A Jastrow factor for the transverse-field Ising model on the complete bipartite graph of 2 + 3 sites

Each site has a spin ½ with Pauli matrices X, Y, Z, and a string is a product of these. Enclose the lowest eigenvalue E₀ of
  (a) H = −3Z₁Z₃ − 3Z₁Z₄ − 3Z₁Z₅ − 3Z₂Z₃ − 3Z₂Z₄ − 3Z₂Z₅ − 5X₁ − 5X₂ − X₃ − X₄ − X₅
  (b) H = −Z₁Z₃ − Z₁Z₄ − Z₁Z₅ − Z₂Z₃ − Z₂Z₄ − Z₂Z₅ − X₁ − X₂ − X₃ − X₄ − X₅

Bounds are rounded outwards (lower ones down, upper ones up). Percentages come from the rounded numbers as printed.

(a) Call a bond broken if its ZZ term is positive, and let ψ be the product of a factor x for each broken bond. No off-diagonal element of H is positive, so the least value of Hψ/ψ is a lower bound (Barta). Flipping a spin multiplies ψ by x for each of its bonds that breaks, and by 1/x for each that heals. Divide the size of each ZZ coupling into shares for its first and second site. Then Hψ/ψ is a sum over sites of a field term, the coefficient of X times those factors, and a bond term, the shares of the broken bonds minus those of the others. Each site can be minimized separately. Take
bond | x | shares of its two sites
1–3 | 2/3 | 11/4, 1/4
1–4 | 2/3 | 5/2, 1/2
1–5 | 2/3 | 5/2, 1/2
2–3 | 2/3 | 5/2, 1/2
2–4 | 2/3 | 11/4, 1/4
2–5 | 2/3 | 5/2, 1/2
Each line names a site's bonds, and gives its field term plus its bond term for every pattern, in binary order with 1 for broken (00, 01, 10, 11 for two bonds):
  site 1 (1–3, 1–4, 1–5), x = (2/3, 2/3, 2/3), shares (11/4, 5/2, 5/2): −40/27 − 31/4, −10/3 − 11/4, −10/3 − 11/4, −15/2 + 9/4, −10/3 − 9/4, −15/2 + 11/4, −15/2 + 11/4, −135/8 + 31/4; least −997/108
  site 2 (2–3, 2–4, 2–5), x = (2/3, 2/3, 2/3), shares (5/2, 11/4, 5/2): −40/27 − 31/4, −10/3 − 11/4, −10/3 − 9/4, −15/2 + 11/4, −10/3 − 11/4, −15/2 + 9/4, −15/2 + 11/4, −135/8 + 31/4; least −997/108
  site 3 (1–3, 2–3), x = (2/3, 2/3), shares (1/4, 1/2): −4/9 − 3/4, −1 + 1/4, −1 − 1/4, −9/4 + 3/4; least −3/2
  site 4 (1–4, 2–4), x = (2/3, 2/3), shares (1/2, 1/4): −4/9 − 3/4, −1 − 1/4, −1 + 1/4, −9/4 + 3/4; least −3/2
  site 5 (1–5, 2–5), x = (2/3, 2/3), shares (1/2, 1/2): −4/9 − 1, −1, −1, −9/4 + 1; least −13/9
So E₀ ≥ −997/108 − 997/108 − 3/2 − 3/2 − 13/9 = −1237/54 ≥ −22.9075.

For an upper bound, take these blocks side by side (unnormalized, with Z = 1 on ↑):
  |↑↓⟩ + 4|↓↓⟩ on sites 1 and 3, with ⟨X₁⟩ = 8/17, ⟨Z₁⟩ = −15/17, ⟨X₃⟩ = 0, ⟨Z₃⟩ = −1, ⟨Z₁Z₃⟩ = 15/17
  2|↑↓↓⟩ + |↓↑↓⟩ + |↓↓↑⟩ + 7|↓↓↓⟩ on sites 2, 4 and 5, with ⟨X₂⟩ = 28/55, ⟨Z₂⟩ = −47/55, ⟨X₄⟩ = ⟨X₅⟩ = 14/55, ⟨Z₄⟩ = ⟨Z₅⟩ = −53/55, ⟨Z₂Z₄⟩ = ⟨Z₂Z₅⟩ = 9/11
A term's mean is the product of its parts' means in the blocks. This gives ⟨H⟩ = −3·(15/17) − 3·(−15/17)·(−53/55) − 3·(−15/17)·(−53/55) − 3·(−47/55)·(−1) − 3·(9/11) − 3·(9/11) − 5·(8/17) − 5·(28/55) − 14/55 − 14/55 ≤ −20.6288.

Hence −22.9075 ≤ E₀ ≤ −20.6288, a gap of 11% of the trial energy's depth below the spectrum's mean (at 0). Numerically (uncertified) E₀ ≈ −20.9342, so the lower bound has 87% of the slack.

(b) Take
bond | x | shares of its two sites
1–3 | 2/3 | 1/2, 1/2
1–4 | 2/3 | 1/2, 1/2
1–5 | 2/3 | 1/2, 1/2
2–3 | 2/3 | 1/2, 1/2
2–4 | 2/3 | 1/2, 1/2
2–5 | 2/3 | 1/2, 1/2
The site terms are
  sites 1 (1–3, 1–4, 1–5) and 2 (2–3, 2–4, 2–5), x = (2/3, 2/3, 2/3), shares (1/2, 1/2, 1/2): −8/27 − 3/2, −2/3 − 1/2, −2/3 − 1/2, −3/2 + 1/2, −2/3 − 1/2, −3/2 + 1/2, −3/2 + 1/2, −27/8 + 3/2; least −15/8
  sites 3 (1–3, 2–3), 4 (1–4, 2–4) and 5 (1–5, 2–5), x = (2/3, 2/3), shares (1/2, 1/2): −4/9 − 1, −1, −1, −9/4 + 1; least −13/9
So E₀ ≥ −15/8 − 15/8 − 13/9 − 13/9 − 13/9 = −97/12 ≥ −8.0834.

For an upper bound, take these blocks side by side:
  5|↑⟩ + |↓⟩ on site 1, with ⟨X₁⟩ = 5/13, ⟨Z₁⟩ = 12/13
  5|↑⟩ + |↓⟩ on site 2, with ⟨X₂⟩ = 5/13, ⟨Z₂⟩ = 12/13
  4|↑⟩ + |↓⟩ on site 3, with ⟨X₃⟩ = 8/17, ⟨Z₃⟩ = 15/17
  4|↑⟩ + |↓⟩ on site 4, with ⟨X₄⟩ = 8/17, ⟨Z₄⟩ = 15/17
  4|↑⟩ + |↓⟩ on site 5, with ⟨X₅⟩ = 8/17, ⟨Z₅⟩ = 15/17
This gives ⟨H⟩ = −(12/13)·(15/17) − (12/13)·(15/17) − (12/13)·(15/17) − (12/13)·(15/17) − (12/13)·(15/17) − (12/13)·(15/17) − 5/13 − 5/13 − 8/17 − 8/17 − 8/17 = −1562/221 ≤ −7.0678.

Hence −8.0834 ≤ E₀ ≤ −7.0678, a gap of 14% of the trial energy's depth below the spectrum's mean (at 0). Numerically E₀ ≈ −7.1800, so the lower bound has 89% of the slack.